The transverse-field Ising model on a square orthobicupola, at Γ = 4

With Pauli matrices on 16 sites, H = C − Γ Σ Xᵢ and C = Σ J ZᵢZⱼ over 32 bonds:
J = 1 on the path 1–2–…–8, 1–8, 1–9, 1–13, 2–9, 2–13, 3–10, 3–14, 4–10, 4–14, 5–11, 5–15, 6–11, 6–15, 7–12, 7–16, 8–12, 8–16, 9–10, 9–12, 10–11, 11–12, 13–14, 13–16, 14–15, 15–16
Bound the lowest energy E₀.

Bounds are rounded outwards (lower ones down, upper ones up), and the values g(b) are rounded down before they are summed. Errors come from the printed bounds.

C is least, −24, in 2 configurations, such as {3,4,7,8,9,11,13,15} down, which frustrates 1–2, 3–4, 5–6, 7–8. So −24 − 16×4 = −88 ≤ E₀ ≤ −64, the energy with every X = 1. Give each site half of its bonds' energy, of size at most ½Σ|J|. Xᵢ anticommutes with that, so E₀ ≥ −16×√(4² + 2²) ≥ −71.555.

No off-diagonal element is positive, so E₀ ≥ min Hψ/ψ over configurations, for any ψ > 0 (Barta). Take ψ = r^(C/2) with r = 0.891. If flipping site i raises C by 2bᵢ, then Hψ/ψ = Σ g(bᵢ) with g(b) = −b/2 − 4×0.891ᵇ, which is at least −4.521 at b = 4, −4.176 at 2, −4 at 0, −4.039 at −2, −4.347 at −4. The worst configuration at each value of C:
C | configurations | down spins of the worst | Hψ/ψ
−24 | 2 | {3,4,7,8,9,11,13,15} | 8g(4) + 8g(2) ≥ −69.576
−20 | 24 | {3,4,7,9,11,13,15} | 7g(4) + 7g(2) + g(0) + g(−2) ≥ −68.918
−16 | 176 | {3,4,7,8,9,11,13} | 5g(4) + 8g(2) + 2g(0) + g(−4) ≥ −68.36
−12 | 1532 | {3,4,9,11,13,15} | 6g(4) + 4g(2) + 4g(0) + 2g(−4) ≥ −68.524
−8 | 7028 | {3,9,11,13,15} | 5g(4) + 3g(2) + 5g(0) + g(−2) + 2g(−4) ≥ −67.866
−4 | 15,584 | {3,4,9,11,13} | 4g(4) + 4g(2) + 3g(0) + 2g(−2) + 3g(−4) ≥ −67.907
0 | 18,826 | {3,8,9,13} | 4g(4) + 2g(2) + 4g(0) + 2g(−2) + 4g(−4) ≥ −67.902
4 | 13,384 | {3,4,9,13} | 2g(4) + 5g(2) + g(0) + 3g(−2) + 5g(−4) ≥ −67.774
8 | 6122 | {3,9,13} | 3g(4) + g(2) + 3g(0) + 3g(−2) + 6g(−4) ≥ −67.938
12 | 2152 | {3,4,9} | g(4) + 3g(2) + 2g(0) + 3g(−2) + 7g(−4) ≥ −67.595
16 | 580 | {3,9} | 2g(4) + 2g(0) + 4g(−2) + 8g(−4) ≥ −67.974
20 | 92 | {1,2} | 2g(2) + 2g(0) + 2g(−2) + 10g(−4) ≥ −67.9
24 | 32 | {1} | g(4) + 4g(−2) + 11g(−4) ≥ −68.494
32 | 2 | {} | 16g(−4) ≥ −69.552
So Barta's bound is E₀ ≥ −69.576.

The eigenvector certifies −65.90902 ≤ E₀ ≤ −65.90901. It has mean X ≈ 0.97, and weight ≈ 0.00079 on the 2 minima of C. Optimized Barta and Rayleigh bounds, with sizes counted after symmetry, and errors from that upper end relative to the 1.90901 that it gains below −64:
  log ψ ∝ C (1 parameter): −69.567 (192%) and −65.876 (1.7%)
  a weight per bond (4 parameters, 0.1 s): −68.075 (113%) and −65.881 (1.5%)
  + ZᵢZⱼ at distance 2 (9 parameters, 0.3 s): −66.294 (20%) and −65.9074 (0.084%)
  + all ZᵢZⱼ (15 parameters, 0.4 s): −66.081 (9.0%) and −65.90888 (<0.01%)
  + any function of each bᵢ (19 parameters, 0.5 s): −65.966 (3.0%) and −65.90898 (<0.01%)
Minimizing ⟨H⟩ subject only to ⟨O†O⟩ ≥ 0 needs no enumeration. It gives −65.956 (2.5%; 47 moments) with O spanned by 1 and single Paulis, −65.956 (2.5%; 115 moments, 0.1 s) with bond ZZ too and −65.9103 (0.068%; 855 moments, 3 s) with all bond strings.

The two simple lower bounds at other fields, each retuned, with wC shared out among the sites and the rest bounded by C's minimum:
Γ | w | anticommutation ≥ | r | Barta ≥ | E₀ ≤
0.25 | 0.15 | −26.65 | 0.516 | −24.68 | −24.18
1 | 0.55 | −34.59 | 0.7124 | −30.13 | −27.02
3 | 1 | −57.69 | 0.8617 | −55.06 | −50.57
10 | 1 | −163.17 | 0.9525 | −162.43 | −160.77